Three different atoms in a one-dimensional trap

Atoms A, B and C of masses 1, 6 and 3 move on a continuous line, each in a harmonic trap with ħ = ω = 1. Pairs repel by gδ(x − x′), with g(AB) = 10, g(AC) = 2 and g(BC) = 0.5. E is the second level of odd parity of the internal motion, without the centre of mass's ½.

Bounds are rounded outwards (lower ones down, upper ones up). Gaps come from the printed numbers.

In mass-scaled coordinates this is a plane oscillator, where a pair of reduced mass μ makes a δ line of strength γ = g√μ: 10√(6/7) = 9.2582 for AB, 2√(3/4) = 1.7321 for AC and 0.5√2 = 0.70711 for BC. Each ordering fills a wedge of angle φ, with cos²φ = (6/7) × (3/4)/1² = 9/14 (36.699°) for BAC, cos²φ = (6/7) × 2/6² = 1/21 (77.396°) for ABC and cos²φ = (3/4) × 2/3² = 1/6 (65.905°) for ACB. Free levels are 2, 2, 4, 4, 4, 4, 6, 6, …, and hard cores on all three pairs give 1 + 180°/65.905° in ACB, so 2 ≤ E ≤ 3.732.

In the free states with (1, 0) and (0, 1) quanta along and across AB, √π V = 9.2582 × [[1, 0], [0, 0]] + 1.7321 × [[9/14, 0.4792], [0.4792, 5/14]] + 0.70711 × [[1/21, −0.2130], [−0.2130, 20/21]] ≈ [[10.405, 0.679], [0.679, 1.292]], with eigenvalues 1.242 and 10.455, so first order estimates 2 + 10.455/√π = 7.899, beyond even the hard-core value.

Weinstein weakens each line by letting it act on only n Hermite modes. With G their free resolvent, each negative eigenvalue of 1/γ + G(ε) is a level lifted above ε. Take ε = 3.21 and the mode x exp(−x²/2), which leaves 1.71 for the motion across. On one line G = Γ(−0.605)/2Γ(−0.105) = 0.181770. Between lines whose directions differ by θ, √π G = Σⱼ C(2j, j) 4⁻ʲ cos²ʲ⁻¹θ (cos²θ − 2j sin²θ)/(2j + 2 − ε):
AB and AC, θ = 36.699°: √(9/14) × [−1/1.21 − (1/28)/0.79 − (297/1568)/2.79 − (1215/6272)/4.79 − 0.161/6.79 + …], so the whole series gives G = −0.469997
AB and BC, θ = 77.396°: √(1/21) × [−1/1.21 − (13/14)/0.79 − (79/1176)/2.79 − (85/21168)/4.79 − 0.000224/6.79 + …], so G = −0.249532
AC and BC, θ = 180° − 65.905°: −√(1/6) × [−1/1.21 − (3/4)/0.79 − (19/96)/2.79 − (145/3456)/4.79 − 0.00823/6.79 + …], so G = 0.427706.
On AB, AC and BC, 1/γ + G = [[0.108012 + 0.181770, −0.469997, −0.249532], [−0.469997, 0.577350 + 0.181770, 0.427706], [−0.249532, 0.427706, 1.414214 + 0.181770]], with eigenvalues −0.00099, 0.758 and 1.89. Of two free levels under 3.21, one can stay, so E ≥ 3.21. At 3.26, [[0.335, −0.457, −0.255], [−0.457, 0.804, 0.435], [−0.255, 0.435, 1.641]] lifts zero of two, too few.

Rayleigh–Ritz with polynomials in each wedge's polar coordinates gives upper bounds. Gaps are relative to the shift from 2, about 1.26.
n | trial functions | lower | upper | gap | time
1 | hard cores | 3.21 | 3.74 | 42% | 0.12 s
2 | 18 | 3.252 | 3.269 | 1.3% | 0.14 s
4 | 60 | 3.25474 | 3.25506 | 0.025% | 0.17 s
8 | 126 | 3.254985 | 3.255026 | 0.0033% | 0.27 s
16 | 270 | 3.2550188 | 3.2550251 | 0.00050% | 0.58 s
32 | 432 | 3.2550240 | 3.2550251 | 8.7×10⁻⁵% | 1.4 s
So 3.2550240 ≤ E ≤ 3.2550251. Eight modes give 2.679 without AB (whose trial ⟨V⟩ is 0.075), 2.933 without AC (whose trial ⟨V⟩ is 0.167) and 3.254 without BC (whose trial ⟨V⟩ is 0.001).

The same methods enclose the other low levels of this symmetry.
level | free | bounds (lower at n = 8) | all cores hard
lowest | 2 | [2.484380, 2.484398] | 1 + 180°/77.396° ≈ 3.326 in ABC
third | 4 | [4.426917, 4.426966] | 3 + 180°/77.396° ≈ 5.326 in ABC
fourth | 4 | [4.640954, 4.640960] | 1 + 360°/77.396° ≈ 5.651 in ABC
fifth | 4 | [5.024727, 5.024744] | 3 + 180°/65.905° ≈ 5.731 in ACB
sixth | 4 | [5.23560, 5.23576] | 1 + 180°/36.699° ≈ 5.905 in BAC

Scaling all couplings:
g(AB), g(AC), g(BC) | lower at n = 16 | upper
1, 0.2, 0.05 | 2.4430461 | 2.4430465
5, 1, 0.25 | 3.0502691 | 3.0502736
20, 4, 1 | 3.3914961 | 3.3915032
100, 20, 5 | 3.5967562 | 3.5967645